A ground-state bootstrap for a spin-½ chain with XIZ, ZIX and XXX terms

Each site n ∈ ℤ has a spin ½, with Pauli matrices Xₙ, Yₙ, Zₙ, and

H = Σₙ [XₙZₙ₊₂ + ZₙXₙ₊₂ + 0.5 XₙXₙ₊₁Xₙ₊₂].

Without a trial state, bound ⟨XₙZₙ₊₂⟩ and the energy per site, e, in every translation-invariant ground state.

Bounds are rounded outwards (lower ones down, upper ones up). Widths and percentages come from the printed bounds.

A ground state is stationary and no local operator A can lower its energy, so ⟨[H, A]⟩ = 0 and ⟨A†[H, A]⟩ ≥ 0. Here

[H, Xₙ] = 2i(Xₙ₋₂Yₙ + YₙXₙ₊₂),
[H, Yₙ] = 2i(−Xₙ₋₂Xₙ + Zₙ₋₂Zₙ − XₙXₙ₊₂ + ZₙZₙ₊₂ + 0.5Xₙ₋₂Xₙ₋₁Zₙ + 0.5Xₙ₋₁ZₙXₙ₊₁ + 0.5ZₙXₙ₊₁Xₙ₊₂),
[H, Zₙ] = 2i(−Zₙ₋₂Yₙ − YₙZₙ₊₂ − 0.5Xₙ₋₂Xₙ₋₁Yₙ − 0.5Xₙ₋₁YₙXₙ₊₁ − 0.5YₙXₙ₊₁Xₙ₊₂).

A semidefinite program over locally translation-invariant density matrices on four spins gives only ⟨XₙZₙ₊₂⟩ ≥ −1. Each line adds one equation, or the real part of one inequality, rescaled and with its strings translated to the origin. It was picked for its gain and brevity, from up to 12 violated ones tried at that step. Its value at the previous optimum and the program's new bound follow. Any last steps that gained almost nothing are left out.
- A = X₁Y₂: ⟨Z₁X₂ + X₁Z₃ − 2X₁X₂X₃ + 2Y₁Y₂X₃ + 2Z₁X₂Z₃ − 2X₁X₂X₄ + 2X₁Z₂Z₄ + 2X₁Y₃Y₄ + X₁Z₂X₃X₄⟩ = 0 (was −1.00), and now ⟨XₙZₙ₊₂⟩ ≥ −0.991.

Starting afresh from ⟨XₙZₙ₊₂⟩ ≤ 1:
- A = Z₁ + 2Y₁Y₂: ⟨2Z₁X₂ + 36X₁Z₃ + 34Z₁X₃ + 15X₁X₂X₃ − 4Y₁Y₂X₃ − 4Z₁X₂Z₃ + 4X₁X₂X₄ − 4X₁Z₂Z₄ − 4X₁Y₃Y₄ − 2X₁Z₂X₃X₄⟩ ≤ 0 (was 36.00), and now ⟨XₙZₙ₊₂⟩ ≤ 0.954.
- A = X₁Y₂: ⟨Z₁X₂ + X₁Z₃ − 2X₁X₂X₃ + 2Y₁Y₂X₃ + 2Z₁X₂Z₃ − 2X₁X₂X₄ + 2X₁Z₂Z₄ + 2X₁Y₃Y₄ + X₁Z₂X₃X₄⟩ = 0 (was 1.09), and now ⟨XₙZₙ₊₂⟩ ≤ 0.840.
- A = Z₁Y₂: ⟨2X₁Z₂X₃ + 2Y₁Y₂Z₃ − 2Z₁Z₂Z₃ + 2Z₁X₂X₄ − 2Z₁Z₂Z₄ + 2Z₁Y₃Y₄ + X₁X₂Y₃Y₄ − Z₁Z₂X₃X₄⟩ = 0 (was −0.66), and now ⟨XₙZₙ₊₂⟩ ≤ 0.805.
- A = 2Z₁ + Y₁Y₂: ⟨Z₁X₂ + 9X₁Z₃ + 8Z₁X₃ + 9X₁X₂X₃ − 2Y₁Y₂X₃ − 2Z₁X₂Z₃ + 2X₁X₂X₄ − 2X₁Z₂Z₄ − 2X₁Y₃Y₄ − X₁Z₂X₃X₄⟩ ≤ 0 (was 0.57), and now ⟨XₙZₙ₊₂⟩ ≤ 0.786.

Starting afresh from e ≤ 2.022:
- A = Y₁X₂: ⟨2X₁Z₃ + 2Z₁X₃ + X₁X₂X₃⟩ ≤ 0 (was 4.04), and now e ≤ 0.001.

The state may be averaged over complex conjugation and over the Pauli strings that commute with H, which settles many equations. With the remaining ones that fit the window (for single strings A within it), and the inequalities of all A on k adjacent spins, the bounds are as follows. Widths are those of e, relative to the estimate |e| ≈ 1.35713 from the trial state below.

spins | k | equations | ⟨XₙZₙ₊₂⟩ | e | width / |e| | time
3 | 1 | 1 | −1 to 1 | −2.062 to 0.001 | 152% | 0.06 s
4 | 2 | 5 | −0.990 to 0.671 | −2.022 to 0.001 | 149% | 0.08 s
5 | 3 | 22 | −0.704 to −0.137 | −1.4598 to −0.602 | 63% | 2 s
6 | 3 | 92 | −0.696 to −0.164 | −1.447 to −0.618 | 61% | 24 s

A matrix-product state of bond dimension 32 has ⟨XₙZₙ₊₂⟩ = −0.5951 and proves e ≤ −1.35713. On five spins:

conditions | ⟨XₙZₙ₊₂⟩
equations only | −0.705 to 0.705
equations, k = 1 | −0.705 to 0.642
equations, k = 2 | −0.705 to 0.554
equations, k = 3 | −0.704 to −0.137
e ≤ −1.35713 only | −0.708 to −0.535
equations, k = 3, e ≤ −1.35713 | −0.702 to −0.551

The interval from commutators, of width 0.567, is 3.3 times wider than the one from the trial energy, of width 0.173. On five spins positivity alone gives e ≥ −1.4601, and commutators raise that to −1.4598, closing about 0.3% of its gap to −1.35713. Without a trial state, the best bounds are −0.696 ≤ ⟨XₙZₙ₊₂⟩ ≤ −0.164 and −1.447 ≤ e ≤ −0.618. They come from the first table's row for six spins. The programs' certificates are not printed.